Two strictly correlated electrons in a power-law cloud with a dome-shaped core

In continuous three-dimensional space, two electrons have a density ρ that is the sum of a part ∝ √(1 − r²/4) for r < 2, holding 0.8, and a part ∝ (1 + r²/36)⁻⁴, holding 1.2. Pairs at distance d repel with w = 1/d. V is the least mean repulsion of any plan, a joint distribution of the two positions with density ρ.

Bounds on the repulsion are rounded outwards (lower ones down, upper ones up). Gaps come from the printed numbers.

The distance is at most r₁ + r₂, with equality on opposite sides of the centre. Its mean is therefore at most ∫rρ ≈ 0.8·1.358 + 1.2·5.093 = 7.198, and as w is falling and convex, V ≥ w(∫rρ) ≥ 0.138. Placing the second electron at −r₁ gives V ≤ ∫ρ/(4r) ≤ 0.255. Convexity also makes it best to match small radii with large ones, since swapping partners brings two distances closer together whenever one pair has both larger radii. With N(r) the mean number within r, the optimal plan has N(r₁) = t and N(r₂) = 2 − t, for t uniform in (0, 1). The two radii meet at r = 2.49.

To bound its energy, cut t into K equal slices. Since w is convex, a pair's mean repulsion in a slice is at least w at its mean distance (Jensen), and at most the chord of w there, drawn across all distances that the positions' ranges allow (w at the least, if they are unbounded). For K = 5, with the chords from unrounded radii:
t | inner radius | outer radius | mean distance | repulsion ≥ | ≤
0 to 0.2 | 0 to 1.05 | 7.46 to ∞ | 0.77955 + 10.434 | 0.0891 | 0.1341
0.2 to 0.4 | 1.05 to 1.36 | 5.60 to 7.46 | 1.21 + 6.43 | 0.1308 | 0.1335
0.4 to 0.6 | 1.36 to 1.59 | 4.43 to 5.60 | 1.48 + 4.98 | 0.1547 | 0.1567
0.6 to 0.8 | 1.59 to 1.82 | 3.46 to 4.43 | 1.705 + 3.937 | 0.1772 | 0.1793
0.8 to 1 | 1.82 to 2.49 | 2.49 to 3.46 | 2.045 + 2.989 | 0.1986 | 0.2039

Averaging over the slices, with the last upper bound standing for V in gap/V:
K | V ≥ | V ≤ | gap/V | time
1 | 0.138 | 0.402 | 174% | <0.01 s
2 | 0.146 | 0.201 | 36% | <0.01 s
5 | 0.15008 | 0.16150 | 7.5% | 0.01 s
20 | 0.15115 | 0.15256 | 0.93% | 0.04 s
100 | 0.151325 | 0.151480 | 0.10% | 0.2 s
500 | 0.1513469 | 0.1513664 | 0.013% | 0.9 s

The dual certificate is the Kantorovich potential u, with u′(r) = w′(r + f), where f is the partner's radius, and u(∞) = 0. Then u(r₁) + u(r₂) − w(d) is greatest on the plan, where it equals 0.303, so V = ∫ρu − 0.303. Uncertified values:
r | N(r) | f | w(r + f) | u(r) | u(f)
0.38 | 0.010 | 16.74 | 0.058 | 0.302 | 0.059
0.65 | 0.050 | 11.34 | 0.083 | 0.301 | 0.085
0.95 | 0.151 | 8.23 | 0.109 | 0.298 | 0.114
1.2 | 0.289 | 6.48 | 0.130 | 0.295 | 0.139
1.4 | 0.435 | 5.36 | 0.148 | 0.291 | 0.160
1.6 | 0.606 | 4.39 | 0.167 | 0.286 | 0.184
1.8 | 0.784 | 3.54 | 0.187 | 0.280 | 0.211
2 | 0.917 | 2.91 | 0.204 | 0.272 | 0.235
2.7 | 1.040 | 2.27 | 0.201 | 0.243 | 0.261
3.9 | 1.293 | 1.71 | 0.178 | 0.199 | 0.283
5.6 | 1.600 | 1.35 | 0.144 | 0.155 | 0.292
8.2 | 1.848 | 0.953 | 0.109 | 0.114 | 0.298